A Delsarte–Yudin test of the axes through a Reed–Solomon code of length 10 and dimension 2 over GF(9) as a ground state of −r on ℝP⁷⁹

N = 81 undirected axes in ℝ⁸⁰ act as classical particles. Two at an angle θ have the distance r = sin θ. The energy E sums −r over all 3240 pairs, and E₀ is its minimum. The candidate is the axes through the values of all polynomials of degree below 2 over GF(9) at 9 fixed points, followed by the coefficient of degree 1, with each symbol replaced by a vertex of a regular simplex in ℝ⁸ centred at 0 and the whole vector normalized.

Bounds are rounded outwards (lower ones down, upper ones up).

Words that differ in w places have the inner product 1 − (9/80)w. Any 2 symbols determine a word, so inclusion–exclusion counts its partners as 80 at w = 9. For axes these inner products are squared.

With t = cos²θ, a pair has f(t) = −(1 − t)^(1/2). The zonal polynomials of ℝP⁷⁹ are P₁ = (80t − 1)/79, P₂ = (2296t² − 164t + 1)/2133, P₃ = (211904t³ − 36120t² + 1260t − 5)/177039, … Decimals are calculated from unrounded values, and then rounded.
t | partners n | f | P₁ | P₂ | P₃
1/6400 | 80 | −0.999921872 | −1/80 | 2339/5120000 | −2.7135×10⁻⁵
So E/N = ½ Σ n f = −39.9968749. The candidate's structure factors S_k = 1 + Σ n P_k are S₁ = 0, S₂ = 66339/64000, S₃ = 0.99783, so it's a 1-design. Any configuration's S_k are sums of squares, and for h = Σ c_k P_k,
2E/N = 81c₀ − h(1) + Σ n (f − h) + Σ_(k≥1) c_k S_k.
A bound needs h ≤ f and c₁, c₂, … ≥ 0.

Equality needs h to touch f at the candidate's value of t, tangentially. That takes degree 1, which the design's strength covers. At t = 1/6400, f = −0.999921872 and f′ = 0.500039067, so the tangent is h = −0.993749515 + 0.493788579 P₁. The slack f − h = (t − 1/6400)² f⁽²⁾(ξ)/2 is nonnegative, like every derivative of f.

Hence E₀/N ≥ (81c₀ − h(1))/2 ≈ (81 × (−0.993749515) − (−0.499960936))/2. Both slack sums vanish exactly on the candidate, so it is a ground state, and −39.996875 ≤ E₀/N ≤ −39.996874. Newton's products have no negative coefficient on P₁, P₂, …, so the proof works for every f with nonnegative derivatives: the candidate is universally optimal in Cohn and Kumar's sense.